Where are the electrons of Pd³⁷⁺?

Pd³⁷⁺ (fluorine-like palladium) has 9 electrons and a fixed nucleus, with H = Σᵢ(−½∇ᵢ² − 46/rᵢ) + W (continuum, nonrelativistic, atomic units), where W sums 1/rᵢⱼ over 36 pairs. Let n count the electrons within R of the nucleus. Bound ⟨n⟩ in an exact ground state, of energy E, for R = 0.048, 0.12 and 0.18 bohr.

Bounds are rounded outwards (lower ones down, upper ones up). The gap and percentages come from the printed numbers.

The Hartree–Fock determinant 1s² 2s² 2p⁵ ²P° gives E ≤ −3650.5. So for any number t, a lower bound L on H + tn gives, in the ground state, t⟨n⟩ ≥ L − E ≥ L + 3650.5. Smearing the 9 electrons to Gaussians of width s lowers their repulsion, and their difference from a screening charge (charges q shaped like exp(−r²/a²)) has a positive Coulomb energy. Dropping that square gives Onsager's inequality W ≥ Σᵢu(rᵢ) − D, with u(r) = maxₛ[Σq erf(r/√(a² + s²))/r − 1/(√(2π)s)] and D = ΣΣqq′/√(π(a² + a′²)). That leaves independent electrons, whose lowest levels we add up. At t = 0, (q, a) = (1.53, 0.032), (3.39, 0.082), (4.05, 0.15) gives D ≤ 331.42 (the unrounded sum of self-energies near 29.2, 55.9, 43.6 and cross terms near 66.5, 45.6, 90.6). At a few radii, with one term for each Gaussian and the smeared electron's self-energy last, adding the terms as rounded:

r | best s | u(r) | screened charge 46 − ru
0.02 | 0.024 | 40 + 44 + 30 − 17 = 97 | 44.1
0.05 | 0.034 | 26.6 + 38.9 + 28.7 − 11.7 = 82.5 | 41.9
0.1 | 0.053 | 15.0 + 28.9 + 25.4 − 7.5 = 61.8 | 39.8
0.2 | 0.098 | 7.6 + 16.5 + 17.9 − 4.1 = 37.9 | 38.4

Lower bounds on the filled levels of −½∇² − 46/r + u are 1s² −967.20, 2s² −210.19, 2p⁵ −204.09, so E ≥ −3375.23 − 331.42 ≥ −3706.7. That gap, 56.2 or 1.5% of the upper bound's size, gets divided by t, so t can't be small, while a large t distorts the atom.

The term tn is a barrier of radius R for t > 0, which bounds the count from below, and a well for t < 0, which bounds it from above. The screening is refitted each time. The table has the best t of a round series, and, if that gives information, a smaller and a larger one.

R | t | L | count
0.048 | 150 | −3413.9 | ≥ 1.57
0.048 | 300 | −3140.3 | ≥ 1.70
0.048 | 700 | −2537.8 | ≥ 1.58
0.048 | −150 | −4021.2 | ≤ 2.48
0.048 | −300 | −4365.3 | ≤ 2.39
0.048 | −700 | −5494.8 | ≤ 2.64
0.12 | 50 | −3438.4 | ≥ 4.24
0.12 | 100 | −3204.9 | ≥ 4.45
0.12 | 200 | −2833.4 | ≥ 4.08
0.12 | −50 | −4010.0 | ≤ 7.19
0.12 | −100 | −4345.8 | ≤ 6.96
0.12 | −200 | −5073.8 | ≤ 7.12
0.18 | 30 | −3471.8 | ≥ 5.95
0.18 | 70 | −3177.5 | ≥ 6.75
0.18 | 150 | −2710.0 | ≥ 6.27
0.18 | −100 | −4534.4 | ≤ 8.84
0.18 | −200 | −5396.8 | ≤ 8.74
0.18 | −500 | −8039.6 | ≤ 8.78

For the barrier of height 100 and radius 0.12, (q, a) = (1.62, 0.034), (2.92, 0.099), (4.45, 0.18) gives D ≤ 275.82 and, per electron, the lower bounds 1s² −879.40, 2s² −181.69, 2p⁵ −161.38, so H + tn ≥ −2929.08 − 275.82 ≥ −3204.9. Hence ⟨n⟩ ≥ (−3204.9 + 3650.5)/100 ≥ 4.45. Keeping the screening of t = 0 would give only 4.40.

For the well of depth 100 and radius 0.12, (q, a) = (1.35, 0.03), (3.6, 0.071), (4, 0.12) gives D ≤ 387.20 and, per electron, the lower bounds 1s² −1056.13, 2p⁶ −265.50, 2s −253.32, so H + tn ≥ −3958.58 − 387.20 ≥ −4345.8. Hence ⟨n⟩ ≤ (−4345.8 + 3650.5)/(−100) ≤ 6.96. Keeping the screening of t = 0 would give only 7.00.

Taking the best rows, and that the count lies between 0 and 9:

R | subshells with ⟨r⟩ < R | determinant's count | certified count | enclosed charge 46 − ⟨n⟩
0.048 | 1s | 2.00 | 1.70 to 2.39 | 43.61 to 44.30
0.12 | 1s 2p | 5.62 | 4.45 to 6.96 | 39.04 to 41.55
0.18 | 1s 2s 2p | 7.92 | 6.75 to 8.74 | 37.26 to 39.25

The intervals span 35%, 45% and 25% of the determinant's counts. On average at most 2.25 electrons lie beyond 0.18 bohr, and at least 0.26 do.